Dipole sum rules for the m = 0 state of planar hydrogen with flux 1/6, and the bounds that they give

In atomic units and the continuum, H = −½∇² − 1/r in the plane, with an Aharonov–Bohm flux at the origin that shifts each angular momentum m to m + 1/6 (with solutions regular there), and ψ is its nodeless state with m = 0, of energy E = −9/8. The operator W = x + iy raises its angular momentum by 1. Let w be the weights of the normalized Wψ on the levels of H, continuum included, and ω their energies above E, in units of 2|E|. From the sums t_k = Σw/ωᵏ, bound the weight w₁ of the lowest line; and J = Σwω/(ω² + ν²), this channel's part of the response at the imaginary frequency iν with ν = 2. Bounds are rounded outwards. Widths are taken from the printed bounds; other table entries, intermediate steps and diagnostics use unrounded values.

With s = 3r/2, the reduced radial function of Wψ is g = s^(5/3) e⁻ˢ, with the moments ⟨s⁻²⟩ = 18/35, ⟨s⁻¹⟩ = 3/5, ⟨s⟩ = 13/6, ⟨s²⟩ = 52/9 and ⟨s³⟩ = 494/27. In its channel, K = (H − E)/(2|E|) acts as K sʲg = [(j + 1)sʲ⁻¹ − ½j(j + 7/3)sʲ⁻²]g. Its lowest levels are ω₁ = ½(1 − (2/5)²) = 21/50 and ω₂ = ½(1 − (1/4)²) = 15/32, and the continuum starts at ½. Since Kg = g/s, t₋₁ = 3/5 and t₋₂ = 18/35.

Inverse powers stay polynomial (Dalgarno–Lewis). Matching from the top power down gives K⁻¹g = (5/6 + s/2)g, K⁻²g = (35/27 + 7s/9 + s²/6)g and K⁻³g = (1175/486 + 235s/162 + 10s²/27 + s³/24)g. So t₁ = 5/6 + 13/12 = 23/12, t₂ = ‖K⁻¹g‖²/‖g‖² = 25/36 + 65/36 + 13/9 = 71/18, and likewise t₃ = 457/54, t₄ = 1007/54 and t₅ = 488047/11664. All sums to t₁₈ take 30 ms in exact arithmetic. They are moments in u = 1/ω, which lies between 0 and 50/21. Gauss's rule with k free nodes matches 2k moments, and Radau's, with one more node fixed, matches 2k + 1. If a function's next derivative keeps one sign, so does the error of either.

Under the weights w, u has mean 23/12 and variance 71/18 − (23/12)² = 13/48. Cantelli's inequality limits the line at u₁ = 50/21 to w₁ ≤ (13/48)/(13/48 + (13/28)²) = 49/88 ≈ 0.5569. Every other state has u ≤ u₂ = 32/15, where u(u − u₂) ≤ 0. So w₁ ≥ (t₂ − u₂t₁)/(u₁(u₁ − u₂)) = (−13/90)/(260/441) = −49/200 = −0.245, which says nothing. Higher rungs use the best p(u)² of degree 2k from above, and u(u − u₂)p(u)² from below.
k | last sum used | lower | upper | width/w₁
1 | t₂ | 0 | 0.557 | 134%
2 | t₄ | 0.328 | 0.458 | 31%
3 | t₆ | 0.398 | 0.428 | 7.2%
4 | t₈ | 0.4115 | 0.4188 | 1.8%
5 | t₁₀ | 0.4142 | 0.4161 | 0.46%
6 | t₁₂ | 0.41485 | 0.41531 | 0.11%
The closed-form spectrum gives w₁ = 0.415028 to six digits (uncertified).

J is the integral of v/(1 + 4v) over v = u², with weights wω whose moments are t₋₁, t₁, t₃, …; these rules are its Padé approximants. The mean is t₁/t₋₁ = 115/36, and the function is concave, so J ≤ (23/12)/(1 + 115/9) = 69/496 ≈ 0.1392. The odd derivatives are positive, so a node at v = 0 gives a lower bound, with no use of the gap. The other node is t₃/t₁ = 914/207, so J ≥ (23/12)/(1 + 3656/207) = 1587/15452 ≈ 0.1027. This holds although the power series in ν diverges beyond ω₁ = 21/50.
k | last sum used | Radau | Gauss | width/J
1 | t₃ | 0.102 | 0.140 | 30%
2 | t₇ | 0.121 | 0.134 | 10%
3 | t₁₁ | 0.1261 | 0.1310 | 3.8%
4 | t₁₅ | 0.1278 | 0.1298 | 1.6%
The closed-form spectrum gives J = 0.128808 to six digits (uncertified).